Bose–Bose mixture on the square tube at filling 1/4 + 1/4

Each site of the infinite square tube (four legs, joined by a ring of rungs at every step) holds any number of bosons a and b, with n = n_a + n_b. A site has 2 leg bonds and 2 rung bonds.
H = −Σ_leg K_ij − Σ_rung K_ij + Σ u_i, with K_ij = a_i†a_j + b_i†b_j + h.c. and u = (3/2)n_a(n_a − 1) + (3/2)n_b(n_b − 1) + (3/2)n_a n_b.
Bound e, the lowest energy per site at mean density ⟨n_a⟩ = 1/4 and ⟨n_b⟩ = 1/4.

Bounds and percentage ranges are rounded outwards (lower ends down, upper ends up), and the tail's coefficients down. Gaps and other percentages come from the printed numbers.

Anderson's bound writes H as a sum of overlapping cluster Hamiltonians h, each at least its lowest level. A chemical potential handles the density: replacing u by v = u + 3.3n shifts e by 1.65. Each h conserves N = Σ n, so small N can be diagonalized (levels at or near the minimum are rounded down, to certified floors). For the tail of large N, h is bounded by a sum of one-site floors, since ±K_ij ≤ n_i + n_j, and minimizing over the composition gives u ≥ (9/8)n² − (3/2)n.
A leg bond has h = −K₁₂ + ¼(v₁ + v₂). On |a, b⟩, |ab, 0⟩ (symmetrized) it is [1.65, −2; −2, 2.025]. For N = 0…3 the lowest levels, with their (N_a, N_b), are 0, −0.1751 (1, 0), −0.171 (1, 1), 0.177 (2, 1). For whole n the floor is 0.28125n² − 0.55n ≥ 0.3n − 0.575 on each end, so h ≥ 0.3N − 1.15, which is at least 0.05 from N = 4 on.
A rung bond has the same h as a leg bond.
So e ≥ −1.65 − 0.1751 − 0.1751 ≥ −2.001.

For the star of bonds around a site, let h be 0.54u + 1.67n at the centre, plus the mean of 0.23u + 0.79n − K over its 2 leg neighbours, plus the mean of 0.23u + 0.79n − K over its 2 rung neighbours. For N = 0…5 the lowest levels, with their (N_a, N_b), are 0, −0.153 (1, 0), −0.248 (1, 1), −0.2477 (2, 1), −0.2 (2, 2), −0.068 (3, 2), and none is below 0.107 from there to N = 10. For whole n the floor is 0.6075n² − 1.14n ≥ 0.3n − 0.8325 on the centre, 0.12937n² − 0.2775n ≥ 0.3n − 0.63752 on each of 2 tips and 0.12937n² − 0.2775n ≥ 0.3n − 0.63752 on each of 2 tips, so h ≥ 0.3N − 3.38258, which is at least −0.0826 from N = 11 on. The stars add up to H with u replaced by u + 3.25n, so e ≥ −1.625 − 0.248 ≥ −1.873.

Trial states bound e from above. The best Gutzwiller product of one-site states that was found has probabilities P(0), P(1), … ≈ 0.577, 0.352, 0.066, 0.005, <0.001, … with |⟨a⟩| = 0.49 and |⟨b⟩| = 0.49. From its unrounded amplitudes, on-site energy 0.178 and hopping −1.9565 give e ≤ −1.778. Products of clusters of 2 sites, holding 1/2 of the rung bonds, give −1.780. Matrix-product states of bond dimension 2, 4 and 8 give −1.792, −1.795 and −1.799.

In the table, a cluster's bonds first have equal weights within a class, each with its share of its ends. Then each u, n_a, n_b and bond gets its own weight. The chemical potential is optimized for every entry. Sectors up to the listed N are certified one by one, on symmetric states, which hold the lowest level by Perron–Frobenius. Gaps from the reweighted bounds to −1.799 are relative to T = 1.96, the size of the hopping energy in the matrix-product state.
clusters | sites | N ≤ | states in the largest sector | e ≥ (equal) | e ≥ (reweighted) | gap | seconds
bonds | 2, 2 | 18 | 50 | −2.001 | −2.001 | 10% | 1
pairs of adjacent bonds of one class | 3, 3 | 7 | 78 | −1.925 | −1.925 | 6.4% | 0.4
4-rings | 4, 4 | 8 | 313 | −1.919 | −1.917 | 6.0% | 0.9
stars | 5 | 10 | 4556 | −1.874 | −1.873 | 3.8% | 2

Once averaged over the lattice's symmetries, a state has the same ⟨n⟩, ⟨u⟩ and ⟨K⟩ throughout each class, and reweighting exploits that. The optimum of the equally weighted stars has these uncertified averages:
part | averages | its best share of the class's u or K
α: 1 site of degree 4 | ⟨n⟩ = 0.52, ⟨u⟩ = 0.115 | 0.54
β: 2 sites of degree 1 | ⟨n⟩ = 0.48, ⟨u⟩ = 0.098 | 0.23
γ: 2 sites of degree 1 | ⟨n⟩ = 0.48, ⟨u⟩ = 0.098 | 0.23
2 leg bonds α–β | ⟨K⟩ = 0.99 | 1.00
2 rung bonds α–γ | ⟨K⟩ = 0.99 | 1.00
After reweighting, ⟨u⟩ = 0.108 on sites, ⟨K⟩ = 0.99 on leg bonds and ⟨K⟩ = 0.99 on rung bonds. Leaving the weights of n or of u unoptimized gives −1.874 or −1.873. With all weights free, also making equivalent sites agree on every P(n) up to n = 4 adds nothing visible. At the reweighted optimum (−1.873) the 5-site cluster has N = 2 and 3 with weights 0.50 and 0.50, and P(n) ≈ 0.559, 0.383, 0.056, 0.002, <0.001, … on a site of degree 4, against 0.570, 0.364, 0.062, 0.004, <0.001, … in the matrix-product state. Thus −1.873 ≤ e ≤ −1.799, and the Gutzwiller bound is too high by 1.0% to 4.9% of T.

With the hopping scaled by s, using reweighted 4-rings:
s | e ≥ | Gutzwiller e ≤
1/4 | −0.439 | −0.358
1/2 | −0.926 | −0.814
3/4 | −1.420 | −1.291
5/4 | −2.415 | −2.269
3/2 | −2.914 | −2.762
2 | −3.912 | −3.753
As e is concave in s, the true hopping energy at s = 1 is at least (−3.912 + 1.799)/1 = −2.113 and at most (−1.799 + 0.439)/0.75 < −1.813.